A lower bound worked in full for AlS₂⁻ with S1–Al–S2 at 90°, (4e, 3o)

The model geometry is linear, with these bond lengths in Å: each Al–S 2.05. From there the angle S1–Al–S2 is set to 90°. H is the Coulomb Hamiltonian of 4 electrons in the 3 natural orbitals of a ¹A₁ CASSCF/def2-SVP solution, with 21 inner orbitals (10 a₁, 1 a₂, 2 b₁, 8 b₂) kept full.

Orbitals (C2v labels; main atomic weights):
1 (b₁): π(Al–S); S 3p 76%, Al 3p 23%
2 (a₂): nonbonding π; S 3p 99%
3 (b₁): π*(Al–S); Al 3p 66%, S 3p 22%, non-valence 12%

With E_pq = Σ_σ a†_pσ a_qσ, and leaving out the constant energy of the nuclei and inner orbitals, H = Σ h_pq E_pq + ½ Σ (pq|rs)(E_pq E_rs − δ_qr E_ps). The integrals below, rounded to whole millihartrees (mEh), define this finite model, whose lower bounds say nothing about the continuum. Those not related to them by permutation symmetry are zero.
h₁₁ = −944, h₂₂ = −904, h₃₃ = −570, h₁₃ = −54
(11|11) = 293, (22|22) = 317, (33|33) = 280, (11|22) = 299, (11|33) = 271, (22|33) = 270
(12|12) = 118, (13|13) = 46, (23|23) = 50
(11|13) = 24, (12|23) = 66, (13|22) = 45, (13|33) = 5

Enclose its lowest singlet energy E by a trial state and a certificate short enough to check.

Energy bounds are rounded outwards (lower ones down, upper ones up), and floors on eigenvalues are rounded down. Gaps come from the printed energies.

The determinant Φ with occupations |220⟩ has E₀ = 2h₁₁ + 2h₂₂ + (11|11) + (22|22) + 4(11|22) − 2(12|12) = −2126. These orthogonal functions have its spin:
E₃₂²Φ/2, with coupling to Φ (23|23) = 50, lies −2h₂₂ + 2h₃₃ − (22|22) + (33|33) − 4(11|22) + 4(11|33) + 2(12|12) − 2(13|13) = 663 above it
E₃₁²Φ/2, with coupling to Φ (13|13) = 46, lies −2h₁₁ + 2h₃₃ − (11|11) + (33|33) − 4(11|22) + 4(22|33) + 2(12|12) − 2(23|23) = 755 above it
On Φ and these, H − E₀ has the lower triangle [0; 50, 663; 46, 118, 755]. The coefficients 1, −0.07, −0.05 give E ≤ −2126 − 5.6378/1.0074 ≤ −2131.59. Full CI, which is numerically exact, gives E ≤ −2131.608, so the correlation energy E₀ − E is 5.608 mEh.

On 4 electrons, H is a sum over pairs of K = (h + h′)/3 + v, where h and h′ act on the pair's two electrons and v is their repulsion. A singlet has on average 3 singlet and 3 triplet pairs. Each costs at least K's lowest eigenvalue for its spin (the D condition). The normalized pair 11 has 2×(−944)/3 + 293 = −336.3, and 12 has (−944 − 904)/3 + 299 ± 118. Here are K's blocks, as rounded lower triangles, each with a floor on its eigenvalues that was proved by exact elimination.
Singlet 11, 13, 22, 33: [−336.3; 8.5, −187.7; 118.0, 93.3, −285.7; 46.0, −18.4, 50.0, −100.0] ≥ −443.5
Singlet 12, 23: [−199.0; 93.0, −171.3] ≥ −279.2
Triplet 12, 23: [−435.0; 39.0, −271.3] ≥ −443.9
Triplet 13: at least −279.7
So E ≥ −3×443.5 − 3×443.9 = −2662.2, a gap of 9461% of the correlation energy.

Holes give the Q condition. The full shell has the Fock elements F₁₁ = −944 + 293 + 2×299 − 118 + 2×271 − 46 = 325, F₂₂ = −904 + 317 + 2×299 − 118 + 2×270 − 50 = 383, F₃₃ = −570 + 280 + 2×271 − 46 + 2×270 − 50 = 696 and F₁₃ = −1, and the energy tr(h + F) = −1014. Its 2 holes have −F for h and the same repulsion, and form one singlet pair.
Singlet 11, 13, 22, 33: [−357.00; 35.36, −704.00; 118.00, 93.34, −449.00; 46.00, 8.49, 50.00, −1112.00] ≥ −1117.61
Singlet 12, 23: [−291.00; 112.00, −759.00] ≥ −784.43
So E ≥ −1014 − 1117.61 = −2131.61, which is exact but for rounding, since any state of one pair is allowed.